Barta bounds for the 1sσ level of BBe⁸⁺ at R = 1

An electron in ℝ³ has H = −½Δ − 5/r_A − 4/r_B in atomic units, with A and B fixed 1 apart. With ξ = r_A+r_B and η = r_B−r_A, 1sσ is f(ξ)g(η), where f has no node and g has no node. We enclose its energy E without any integral.

Bounds are rounded outwards (lower ones down, upper ones up). Gaps come from the printed bounds.

The atomic ψ = exp(−5r_A) has Hψ/ψ = −25/2 − 4/r_B, which has no floor. With both cusps, exp(−5r_A − 4r_B) has Hψ/ψ = −41/2 − 20cos θ, where AB subtends θ at the electron, so −81/2 ≤ E ≤ −1/2.

For E = −2p², 2r_Ar_B(H−E) acts on fg as the sum of
X = −(ξ²−1)∂² − 2ξ∂ + p²(ξ²−1) − 9ξ and Y = −(1−η²)∂² + 2η∂ + p²(1−η²) − η.
X's lowest eigenvalue α and Y's lowest β grow with p and cancel at 1sσ, so α + β ≥ 0 at some p proves E ≥ −2p². By Barta's inequality they lie within the ranges of Xf/f and Yg/g for positive trial functions.

From below, take p = 2.92, t = (ξ−1)/(ξ+1) in [0,1), and f = (ξ+1)^(0.55) e^(−2.92ξ)h(t). Then Xf/f has the term (5.84×1.55 − 9)ξ ≥ 0.052, and the rest is −3.762 − 0.303t − [t(1−t)²h″ + (1 − 12.58t − 0.1t²)h′]/h. Put h = exp(∫v dt) with v = 0.02. That makes the rest
−3.782 − 0.051t + 0.003t² − 0.0004t³,
which runs from −3.782 at t = 0 to −3.831 at 1. Adding the ξ term's 0.052, α ≥ −3.78.
Put g = exp(∫v dη) with v = 1.27 + 2.1η − 0.96η². Then Yg/g = 8.526 − η − 8.526η² − (1−η²)(3.713 + 3.414η + 1.972η² − 4.032η³ + 0.922η⁴) + 2η(1.27 + 2.1η − 0.96η²)
= 4.814 − 1.874η − 2.585η² + 5.526η³ + 1.05η⁴ − 4.032η⁵ + 0.922η⁶,
whose turning and end values are 4.580 at η = −1, 3.815 at −0.82, 5.047 at −0.22, 3.810 at 0.66, 3.859 at 0.90 and 3.820 at 1. So β ≥ 3.80, α + β ≥ 0.02, and E ≥ −2(2.92)² ≥ −17.06. Here and below, coefficients are shown rounded, but each step and value uses the exact ones.

From above, take p = 2.875, and f = (ξ+1)^(0.565) e^(−2.875ξ)h(t). Then Xf/f has the term (5.75×1.565 − 9)ξ ≤ −0.00125, and the rest is −3.8138 − 0.3192t − [t(1−t)²h″ + (1 − 12.37t − 0.13t²)h′]/h. Put h = exp(∫v dt) with v = 0.026. That makes the rest
−3.8398 + 0.0017t + 0.0047t² − 0.0007t³,
which runs from −3.8398 at t = 0 to −3.8340 at 1. Adding the ξ term's −0.00125, α ≤ −3.835.
Put g = exp(∫v dη) with v = 1.96 + 0.678η − 0.224η². Then Yg/g = 8.2656 − η − 8.2656η² − (1−η²)(4.5196 + 2.2098η − 0.4184η² − 0.3037η³ + 0.0502η⁴) + 2η(1.96 + 0.678η − 0.224η²)
= 3.7460 + 0.7102η − 1.9716η² + 2.0655η³ − 0.4686η⁴ − 0.3037η⁵ + 0.0502η⁶,
whose turning and end values are −1.1160 at η = −1, 3.8332 at 0.33, 3.8265 at 0.61, 3.8339 at 0.89 and 3.8280 at 1. So β ≤ 3.834, α + β ≤ −0.001, and E ≤ −2(2.875)² ≤ −16.531.

At p = 2.92, α's floor −3.78 becomes −4.02 without the coefficient 0.02. At p = 2.92, β's floor 3.80 becomes 1.28 without the coefficient 1.27, −0.38 without the coefficient 2.1 and 2.45 without the coefficient −0.96. Without (ξ+1)^(0.55), Xf/f would fall like −3.16ξ and give no bound.

Tuning p and the polynomials in the two exponents, of the listed degrees in t and η, gives these bounds on E. It starts from a fit to the finite-difference results below. The slack is how far the floors lie under α and β at the true p.
degrees | lower | upper | gap/(−E) | slack under α, β | time
0, 0 | −49.3 | −10.5 | 234% | 0.3, 5 | 5 ms
0, 1 | −40.6 | −16.2 | 147% | 0.3, 4 | 50 ms
1, 2 | −18.0 | −16.4 | 9.6% | 2×10⁻⁵, 0.5 | 0.1 s
1, 3 | −16.83 | −16.54 | 1.7% | 2×10⁻⁵, 0.08 | 90 ms
2, 4 | −16.82 | −16.57 | 1.5% | 2×10⁻⁶, 0.08 | 0.1 s
3, 6 | −16.632 | −16.591 | 0.25% | <10⁻⁶, 0.007 | 0.1 s
4, 8 | −16.621 | −16.605 | 0.096% | <10⁻⁶, 0.003 | 0.2 s

Finite differences, uncertified, give E ≈ −16.6125 and α = −β ≈ −3.823. At degree 3, the best Yg/g touches its floor at −0.82 (weight 0.07), 0.66 (weight 0.57) and 1.00 (weight 0.36), the weights being the Lagrange multipliers of the search for the highest floor. As a distribution these have ⟨η⟩ = 0.68 and ⟨η²⟩ = 0.66, against the true 0.75 and 0.65.